A one-dimensional cluster ABC with contact forces

The real line holds one particle A of mass 2, one particle B of mass 1 and one particle C of mass 1. H = Σpᵢ²/2mᵢ + Σgᵢⱼδ(xᵢ − xⱼ) over three pairs (ħ = 1), where g(AB) = −2, g(AC) = −1 and g(BC) = −1. Is ABC stable, and where is the bottom E of its spectrum?

Decimal bounds, including those on the margin of stability, are rounded outwards (lower ones down, upper ones up). Percentages come from the printed bounds.

A pair of reduced mass μ has the cusp exp(−κ|x|), with κ = −μg: κ(AB) = 2 × 2/3 = 4/3, κ(AC) = 1 × 2/3 = 2/3 and κ(BC) = 1 × 1/2 = 1/2. So AB is bound at −½ × 4/3 × 2 = −4/3, AC is bound at −½ × 2/3 × 1 = −1/3 and BC is bound at −½ × 1/2 × 1 = −1/4.

Hall–Post: the internal kinetic energy is the sum of the pairs' relative ones with weights (mᵢ + mⱼ)/4, and each weight divides that pair's energy. That gives E ≥ −(4/3)/(3/4) − (1/3)/(3/4) − (1/4)/(1/2) = −49/18 ≥ −2.7223.

Barta: E is at least the least Hψ/ψ of any positive ψ. The product ψ of the three cusps cancels every δ, and decays in each gap at the rate a = Σκ of the pairs spanning it. With vᵢ = −∂ᵢ ln ψ/mᵢ, the three orderings up to reflection have
ordering | a | v | Hψ/ψ = −Σ½mv² | probability
ABC | 2, 7/6 | −1, 5/6, 7/6 | −1 − 25/72 − 49/72 = −73/36 | 11/30
ACB | 2, 11/6 | −1, 1/6, 11/6 | −1 − 1/72 − 121/72 = −97/36 | 7/30
BAC | 11/6, 7/6 | −11/6, 1/3, 7/6 | −121/72 − 1/9 − 49/72 = −89/36 | 2/5
The least value, in ACB, proves E ≥ −97/36 ≥ −2.6945. The probabilities go as 1/Πa, and averaging gives E ≤ −85/36 ≤ −2.3611.

The v need not be a gradient. Squaring ∂ᵢ + mᵢvᵢ proves E ≥ −max Σ½mv² whenever the separation speeds of two neighbours, before and after their exchange, add up to at least −2g: 4 for AB, 2 for AC and 2 for BC. The optimum rounds to this, with v reversed and negated in mirror images.
ordering | v | Σ½mv²
ABC | −1.08, 0.85, 1.31 | 2.3857
ACB | −0.94, 0.17, 1.71 | 2.3601
BAC | −1.78, 0.29, 1.18 | 2.3645
In BAC, for instance, BA has 2.07 + 1.93 = 4 with ABC and AC has 0.89 + 1.11 = 2 with BCA. Hence E ≥ −2.3857.

For an upper bound, let the rate in a gap depend freely on the two groups that it separates: a = 2 for A–BC, 1.8 for B–AC and 1.2 for C–AB.
ordering | probability | v | Σ½mv² | contacts Σga
ABC | 0.3600 | −1, 0.8, 1.2 | 2.040 | −4 − 1.2 = −5.2
ACB | 0.2400 | −1, 0.2, 1.8 | 2.640 | −2 − 1.8 = −3.8
BAC | 0.4000 | −1.8, 0.3, 1.2 | 2.430 | −3.6 − 1.2 = −4.8
The unrounded entries give E ≤ −2.3640, and sums of 3, 8 and 24 such functions give −2.3654, −2.3663 and −2.3666 (0.52 s).

Against E ≤ −2.3666, relative gaps are 15% for Hall–Post, 14% for Barta and 0.16% for the unrounded v, whose bound is −2.3705 (9 ms). Uncertified, the optimum's multipliers (and the trial state) give probability 0.407 (0.405) to BAC, 0.337 (0.348) to ABC and 0.256 (0.247) to ACB, while ⟨δ⟩ is 1.45 (1.44) for AB, 0.97 (0.98) for AC and 0.88 (0.87) for BC.

Thresholds are −4/3 for C + AB, −1/3 for B + AC and −1/4 for A + BC. So ABC is stable, by at least 1.0332 and at most 1.0372, against C + AB.